Delsarte–Yudin bounds for 58 particles on the sphere S² with the flat-topped repulsion exp(−r³)

N = 58 classical particles lie on the unit sphere in ℝ³, and r is the chord between two. The energy E sums exp(−r³) over all 1653 pairs, and E₀ is its minimum. Particles may coincide.

Bounds are rounded outwards (lower ones down, upper ones up). Gaps and the slack on the trial come from the printed bounds.

Write exp(−r³) as f(t), with t = x·y = 1 − r²/2. The zonal polynomials of S² are P₁ = t, P₂ = (3t² − 1)/2, P₃ = (5t³ − 3t)/2, P₄ = (35t⁴ − 30t² + 3)/8, P₅ = (63t⁵ − 70t³ + 15t)/8, … By the addition theorem, each structure factor S_k = 1 + (1/29) Σ_pairs P_k(t) is a sum of squares. For h = Σ c_k P_k,
E = 1682 c₀ − 29 h(1) + Σ_pairs (f − h) + 29 Σ_(k≥1) c_k S_k,
so E₀ ≥ 1682 c₀ − 29 h(1) if h ≤ f and c₁, c₂, … ≥ 0. Numerically f = 0.226 + 0.454 P₁ + 0.325 P₂ + 0.0938 P₃ − 0.0271 P₄ − 0.0398 P₅ − 0.0197 P₆ + … The negative P₄ term rules out h = f.

Linear programs find h, and interval arithmetic proves h ≤ f. The dual optimum (uncertified) gives a particle w partners at each contact point t, and its first negative S_k shows the least degree worth trying next.
degree | t (w) with w ≥ 0.01 | f(t) | lower bound | next S_k ≤ −0.002 (k ≤ 30) | seconds
1 | −0.018 (57) | 0.055 | 90 | S₂ = −27 | 0.06
2 | −1 (14.2), 0.31 (42.8) | 0.0003, 0.198 | 244.8 | S₃ = −30 | 0.08
3 | −0.798 (16.3), 0.144 (33.4), 1 (7.2) | 0.001, 0.106, 1 | 313.24 | S₆ = −4.3 | 0.06
6 | −1 (1.5), −0.752 (15.8), 0.162 (32.7), 1 (7.1) | 0.0003, 0.001, 0.114, 1 | 313.67 | S₇ = −1.7 | 0.07
8 | −0.889 (6.8), −0.689 (10.5), 0.16 (32.6), 1 (7.1) | 0.001, 0.002, 0.113, 1 | 313.84 | S₂₀ = −1.4 | 0.08
20 | −0.897 (5.6), −0.811 (2.2), −0.683 (9.5), 0.16 (32.6), 1 (7.1) | 0.001, 0.001, 0.002, 0.113, 1 | 313.85 | – | 0.1

The best of 300 descents puts the particles on 8 sites, to within r = 0.02: 4 sites holding 8, 2 sites holding 7 and 2 sites holding 6. Pairs of sites lie at t = −0.884 (×1), −0.815 (×1), −0.812 (×2), −0.752 (×2), −0.659 (×4), −0.073 (×4), 0.193 (×4), 0.250 (×4), 0.289 (×1), 0.324 (×2), 0.347 (×1), 0.357 (×2). Its S_k start 0.0024, 0.0045, 0.047, 9.0, 20, 2.1. Its verified energy gives 313.85 ≤ E₀ ≤ 317.83. Random positions average 373.01, so the correlation energy (the amount that the upper bound saves) is 55.18. Relative to the correlation energy, the gap is 413% at degree 1, 132% at 2, 8.3% at 3, 7.5% at 6, 7.2% at 8 and 7.2% at 20.

A short certificate is exactly
h = 0.20369 + 0.4105 P₁ + 0.2922 P₂ + 0.0894 P₃ + 0.0042 P₆,
with h ≤ f proved on 23 subintervals. It has h(1) = 0.99999 against f(1) = 1, so E₀ ≥ 313.60. Its slack on the trial is 4.23. From unrounded values, the S_k supply 10.7% of that, including S₃ (2.9%) and S₆ (6.2%). The table shares out the rest, assigning the trial's pairs to the nearest local minimum of f − h.
t | P₁, P₂, P₃, P₆ | f | h | pairs | share of slack
−1 | −1, 1, −1, 1 | 0.00034 | 0.00019 | 64 | 1.0%
−0.751 | −0.751, 0.346, 0.068, −0.284 | 0.00143 | 0.00136 | 440 | 3.2%
0.162 | 0.162, −0.461, −0.232, −0.154 | 0.11421 | 0.11417 | 965 | 85.1%
1 | 1, 1, 1, 1 | 1.00000 | 0.99999 | 184 | under 0.1%

The same h gives E₀ ≥ 0.101845N² − 0.499995N for every N.
N | lower | trial's sites × occupancy | upper
56 | 291.38 | 3×8 + 2×7 + 3×6 | 295.51
57 | 302.39 | 4×8 + 1×7 + 3×6 | 306.57
58 | 313.60 | 4×8 + 2×7 + 2×6 | 317.83
59 | 325.02 | 4×8 + 3×7 + 1×6 | 329.40
60 | 336.64 | 1×9 + 3×8 + 3×7 + 1×6 | 341.41

Must particles come close? If all pairs have r ≥ r₀, h ≤ f is only needed there, and degree 30 gives E ≥ 314.36 for r₀ = 0.05, E ≥ 316.49 for r₀ = 0.1 and E ≥ 329.3 for r₀ = 0.2. The last exceeds the upper bound, so every ground state has a pair with r < 0.2.